Zero-point energy of ¹²⁰Sn¹H from local energies

The ²Π state of ¹²⁰Sn¹H, not rotating and with electron spin ignored, is modelled in cm⁻¹ on the whole line by

H = −28.51 d²/dx² + V, V = 26400y² − 1500y³ + 1300y⁴, y = 1 − e⁻ˣ < 1.

Here x = 1.3(r − 1.766) for a bond length r in Å, and the reduced mass 0.99942 u gives the kinetic coefficient K = 28.51. V was fitted to CCSD(T)/def2-TZVPP energies from 1.43 to 2.52 Å (rms error 2 cm⁻¹ about its unrounded minimum) and made to keep a single well outside that range; the rounded numbers define H.

Enclose the lowest eigenvalue E₀, and test the spectroscopic formulas for ¹²⁰Sn¹H against it. All claims are about this model, not about experiment.

Bounds, including any figure marked "at least", are rounded outwards (lower ones down, upper ones up). Slacks and percentages come from the printed numbers.

Expanding, V = 26400(x² − 1.057x³ + 0.7178x⁴ + …). Perturbation theory then gives levels Y₀₀ + ωₑ(v + ½) − ωₑxₑ(v + ½)², with ωₑ = 2√(28.51·26400) = 1735.1242, ωₑxₑ = 29.0066 and Dunham's constant Y₀₀ = 0.7088.

A Morse curve D(y − η)² has levels (2v + 1)√(KD)(1 − η) − K(v + ½)². With D = 25985 and η = 0.0002, V minus that curve is about −0.001039 + 10.39y + 415y² − 1500y³ + 1300y⁴, which is at least −0.07 (lowest at y = −0.012). So

E₀ ≥ √(28.51·25985)·0.9998 − 28.51/4 − 0.07 ≥ 853.3.

For A = d/dx + W(y), H = K A†A + U with U = V − KW² + K(1 − y)dW/dy, so E₀ ≥ min U. A linear W repeats the Morse comparison. A term wy² in W would cancel the −1500y³ at w ≈ −0.863, and keeps U bounded below for |w| < √(1300/28.51) = 6.75. Take

W = −0.52827 + 30.47y − 0.86y²,
U ≈ 860.743 + 0.07908y − 46.15y² − 5.837y³ + 1279y⁴.

U has minima 860.331 at y = −0.133 and 860.323 at y = 0.136, so E₀ ≥ 860.32. That removes 91% of the Morse bound's slack. It is still 0.68 under the best upper bound below, 861.002835. In an uncertified grid solution the discarded K⟨A†A⟩ accounts for 0.0014 cm⁻¹, and the rest is the mean of U above the bound.

From above, take φ = exp(−29.96x − 30.5e⁻ˣ). Integrating by parts, 61⟨yⁿ⁺¹⟩ = (1.08 − n)⟨yⁿ⟩ + n⟨yⁿ⁻¹⟩, so ⟨y⟩ = 0.01770, ⟨y²⟩ = 0.01641666, ⟨y³⟩ = 0.0003329 and ⟨y⁴⟩ = 0.00079690. The kinetic energy is 28.51·29.96/2, and

E₀ ≤ ⟨H⟩ ≈ 427.0798 + 433.3999 − 0.4993 + 1.0360, at most 861.017.

The local energy Hφ/φ ≈ 861.24 + 69.56y − 121.4y² − 1500y³ + 1300y⁴ has variance σ² = 79.840. Also V ≥ 26000(y − 0.0005)² − 1, which puts E₁ above 2516. Temple's inequality, E₀ ≥ ⟨H⟩ − σ²/(E₁ − ⟨H⟩), then lowers ⟨H⟩ by 79.840/(2516 − 861.017) ≈ 0.0482, to E₀ ≥ 860.968.

Now multiply φ by a polynomial F(y). Any positive ψ gives Barta's bound E₀ ≥ min Hψ/ψ, which is the factorization with W = −ψ′/ψ; a linear program chooses F for it. Temple's bound uses the F of lowest energy (Ritz's). Each slack is the distance below 861.002835, relative to the anharmonic shift |E₀ − ωₑ/2| = 6.56.

degree ≤ | Barta | slack | Temple | slack | Ritz (upper) | time
0 | 584.9 | 4210% | 860.968 | 0.53% | 861.017 | 200 ms
2 | 609.3 | 3840% | 860.973 | 0.45% | 861.016 | 400 ms
4 | none better | – | 861.002830 | 7.6×10⁻⁵% | 861.002835 | 600 ms
6 | none better | – | 861.002833 | 3.0×10⁻⁵% | 861.002835 | 900 ms
8 | none better | – | 861.002834 | 1.5×10⁻⁵% | 861.002835 | 1.6 s

As x → ∞ (y → 1) the local energy tends to V(1) − Kp² = 26200 − 28.51·29.96² = 609.378384 for every F that is positive at y = 1, because φ decays faster than the true state. No Barta bound of this form can pass that value.

No Barta bound in the table passes Temple's for φ alone. For ¹²⁰Sn¹H the best enclosure is 861.002834 ≤ E₀ ≤ 861.002835 cm⁻¹. Hence ωₑ/2 = 867.56 is too high by at least 6.5, ωₑ/2 − ωₑxₑ/4 = 860.310 is too low by at least 0.69 and ωₑ/2 − ωₑxₑ/4 + Y₀₀ = 861.0193 is too high by at least 0.016.

Gaps and ratios use the printed bounds unless stated. Intermediate decimals and uncertified values are each rounded from full precision. The final lower bound is the table's at degree 8, and the worked certificates are lower rungs.